Frustrating spins 1/2 and 1 on a 7-site fragment of the face-centred cubic lattice

Sites 1, 2, 3, 5, 6, 7 have spin s = 1/2; site 4 has spin s = 1. H = Σ J Sᵢ·Sⱼ over 9 bonds:
J = 2 on 1–2, 5–6, 5–7
J = 1 on 2–4, 3–4, 4–5
J = x on 2–5, 3–5, 6–7
As x rises from 0, bound the first point x* at which the ground state's total spin changes.

Bounds are rounded outwards (lower ones down, upper ones up), and the intercepts and slopes of the states' lines are rounded up.

Write H = A + xB. For x ≤ 0, Lieb–Mattis applies to the sublattices {1,4,6,7} and {2,3,5}, of spins 3×1/2 + 1 = 5/2 and 3×1/2 = 3/2, so S = 1. Let E be the lowest energy with S = 1, and F that of the other 4 sectors. Certified diagonalization (<0.1 s) gives, at x = 0:
S | multiplets | energy ≥ | slope ⟨B⟩ ≤
0 | 9 | −4.541 | 0.286
1 | 19 | −5.018 | 0.498
2 | 15 | −3.705 | 0.298
3 | 6 | −0.937 | 0.201
4 | 1 | 2.999 | 0.751

Split B into solvable pieces, with S(…) summing spins:
  S₅·S(2,3) ≥ −(1/2)×(1 + 1) = −1
  S₆·S₇ ≥ −(1/2)×(1/2 + 1) = −0.75
So B ≥ −1 − 0.75 = −1.75. By Weyl, F ≥ −4.541 − 1.75x while E's state at x = 0 gives E ≤ −5.017 + 0.498x, so x* ≥ 0.476/2.248 ≥ 0.211.

E and F are concave, so they lie above their chords and below their states' lines ⟨A⟩ + x⟨B⟩. The spin holds while one of E's lines is under F's chords, and has changed once one of F's lines is under E's chords.
x = 2: E ≥ −5.088 with line −1.7 − 1.693x, and F ≥ −4.745 (S = 0) with line −2.711 − 1.016x.
  −5.017 + 0.498x minus F's chord is −0.476 at 0 and 0.724 at 2, so x* ≥ 2×0.476/1.2 ≥ 0.79.
x = 1: E ≥ −4.619 with line −4.891 + 0.273x, and F ≥ −4.386 (S = 0) with line −4.398 + 0.013x.
  [0, 1] is safe: at worst, at 1, −4.618 < −4.386.
  −4.891 + 0.273x minus F's chord is −0.232 at 1 and 0.4 at 2, so x* ≥ 1 + 1×0.232/0.632 ≥ 1.36.
x = 1.5: E ≥ −4.526 with line −4.67 + 0.097x, and F ≥ −4.417 (S = 0) with line −4.212 − 0.136x.
  [1, 1.5] is safe: at worst, at 1.5, −4.524 < −4.417.
  −4.67 + 0.097x minus F's chord is −0.1075 at 1.5 and 0.269 at 2, so x* ≥ 1.5 + 0.5×0.1075/0.3765 ≥ 1.64.
x = 1.8: E ≥ −4.75 with line −1.718 − 1.683x, and F ≥ −4.56 (S = 0) with line −3.045 − 0.84x.
  [1.5, 1.8] is safe: at worst, where two of E's lines meet at 2.952/1.78, −4.509 < −4.493.
  [1.8, 2] is safe: at worst, at 1.8, −4.747 < −4.560.

So S = 1 for every x up to 2, and x* is larger, if it exists. Classical spins start to cant near 0.667. Further diagonalization finds a ground state with S = 1 at x = 3, 5 and 10.